Lowest level of a polyomino of 17 squares with free, attractive and hard walls

· · A · · ·
· B C D E ·
F G H I J K
L M N O · ·
· · P Q · ·

In the union of these 17 unit squares, a particle has the energy ∫|∇ψ|² + ∮αψ², so that ∂ψ/∂n + αψ = 0 on the boundary. Here α = ∞ (hard, ψ = 0) along the left of A; α = −0.5 along the top of B, the bottom of JK and the top of K; and α = 0 (free, or Neumann) on every other wall. Bound the lowest eigenvalue λ, in the continuum, and decide its sign. Also bound s = ∫ψ² over the walls with α = −0.5, for the normalized ground state.

Bounds are rounded outwards (lower ones down, upper ones up). Gaps and the bounds on s come from the printed numbers.

Along a straight run of squares, the energy per unit probability is at least the lowest level of an interval with the same length and end coefficients.

direction | runs | length | α at the ends | level ≥
along x | A | 1 | 0, ∞ | 2.467
along x | BCDE, LMNO | 4 | 0, 0 | 0
along x | FGHIJK | 6 | 0, 0 | 0
along x | PQ | 2 | 0, 0 | 0
along y | ACHNP | 5 | 0, 0 | 0
along y | BGM | 3 | −0.5, 0 | −0.293
along y | DIOQ | 4 | 0, 0 | 0
along y | EJ | 2 | −0.5, 0 | −0.360
along y | FL | 2 | 0, 0 | 0
along y | K | 1 | −0.5, −0.5 | −1.090

No square's two runs are cheaper than K's, so slicing gives λ ≥ −1.09.

From above, try a piecewise bilinear ψ with these corner values:

 ·  ·  0  0  ·  ·  ·
 ·  1  0  2  5  6  ·
 1  1  1  3  6 11 20
 1  1  1  2  6 16 19
 1  1  1  2  2  ·  ·
 ·  ·  2  2  2  ·  ·

Summed over A to Q, ∫|∇ψ|² = (16 + 4 + 30 + 60 + 124 + 0 + 0 + 16 + 76 + 400 + 276 + 0 + 0 + 6 + 64 + 4 + 0)/6 = 538/3 and ∫ψ² = (16 + 22 + 96 + 606 + 1822 + 36 + 36 + 118 + 688 + 3616 + 9930 + 36 + 36 + 84 + 352 + 112 + 144)/36 = 8875/18. The integral of ψ² is 2051/3 where α = −0.5. So λ ≤ −117/355 ≤ −0.3295.

Hersch's method gives each shared edge its own number p, and adds p∫ψ² over that edge to the energy on one side and −p∫ψ² on the other, which changes nothing in total. Each square then separates into intervals with these Robin coefficients at their ends (α at walls), and λ is at least the lowest square's level. The table gives each interval's two coefficients and its ground state, with rounded constants and coordinates measured within the square, and adds up the exact levels, each rounded down.

square | x ends: ground state | y ends: ground state | level ≥
A | (∞, 0): sin(πx/2) | (−1.61, 0): cosh(1.72(1−y)) | 2.467 − 2.950 = −0.483
B | (0, −0.03): cosh(0.174x) | (0.17, −0.5): cosh(0.682y + 0.25) | −0.031 − 0.465 = −0.496
C | (0.03, −1.11): cosh(1.28x + 0.023) | (0.1, 1.61): cos(1.07y − 0.093) | −1.652 + 1.155 = −0.497
D | (1.11, −0.6): sinh(0.365x + 0.34) | (−0.32, 0): cosh(0.598(1−y)) | −0.134 − 0.358 = −0.492
E | (0.6, 0): cos(0.705(1−x)) | (−0.76, 0): cosh(0.999(1−y)) | 0.497 − 0.998 = −0.501
F | (0, −0.47): cosh(0.744x) | (0.06, 0): cos(0.243(1−y)) | −0.554 + 0.058 = −0.496
G | (0.47, −0.6): cosh(0.656x + 0.90) | (0.13, −0.17): cosh(0.251y + 0.57) | −0.431 − 0.063 = −0.494
H | (0.6, −0.73): cosh(0.770x + 1.0) | (0.22, −0.1): cos(0.307y − 0.62) | −0.593 + 0.094 = −0.499
I | (0.73, −1.2): cosh(1.25x + 0.67) | (0.94, 0.32): cos(1.04y − 0.74) | −1.570 + 1.073 = −0.497
J | (1.2, −0.74): sinh(0.610x + 0.56) | (−0.5, 0.76): sinh(0.332(1−y) + 0.47) | −0.373 − 0.111 = −0.484
K | (0.74, 0): cos(0.767(1−x)) | (−0.5, −0.5): cosh(1.04y − 0.52) | 0.588 − 1.090 = −0.502
L | (0, −0.38): cosh(0.658x) | (0, −0.06): cosh(0.247y) | −0.434 − 0.062 = −0.496
M | (0.38, −0.52): cosh(0.595x + 0.76) | (0, −0.13): cosh(0.369y) | −0.354 − 0.136 = −0.490
N | (0.52, −0.66): cosh(0.711x + 0.93) | (0.29, −0.22): sin(0.0778y + 0.26) | −0.507 + 0.006 = −0.501
O | (0.66, 0): cos(0.733(1−x)) | (0.54, −0.94): cosh(1.02y + 0.59) | 0.537 − 1.038 = −0.501
P | (0, −0.17): cosh(0.424x) | (0, −0.29): cosh(0.566y) | −0.181 − 0.321 = −0.502
Q | (0.17, 0): cos(0.401(1−x)) | (0, −0.54): cosh(0.808y) | 0.160 − 0.653 = −0.493

Hence λ ≥ −0.502, set by K and P. Subdividing tightens this. Each row below uses the optimal p on its grid for the lower bound, and Rayleigh–Ritz with piecewise biquadratic functions for the upper one. The best trial state's kinetic energy is 0.450. Graded parts grow as 1:3:5:… from both ends.

parts per side | numbers p | functions | lower | upper | gap/kinetic energy | time
1 | 23 | 88 | −0.497 | −0.438 | 13% | 9 ms
2 equal | 114 | 312 | −0.472 | −0.446 | 5.8% | 20 ms
4 graded | 500 | 1168 | −0.4578 | −0.4505 | 1.6% | 0.1 s
8 graded | 2088 | 4512 | −0.4534 | −0.4513 | 0.47% | 0.2 s
16 graded | 8528 | 17728 | −0.45209 | −0.45152 | 0.13% | 1.1 s

The attraction pulls λ below zero, which the bilinear trial state is the first to prove.

If α = −0.5 is changed to β, the old ground state shows that the new level is at most −0.45152 + (β + 0.5)s.

β | lower | upper | hence
−0.75 | −0.9580 | −0.9566 | s ≤ 2.03
−0.55 | −0.54506 | −0.54405 | s ≤ 1.88
−0.45 | −0.36493 | −0.36400 | s ≥ 1.73
−0.25 | −0.0844 | −0.0830 | s ≥ 1.46

The best biquadratic trial state has s = 1.80, with 60.4% along the bottom of JK, 39.5% along the top of K and 0.1% along the top of B.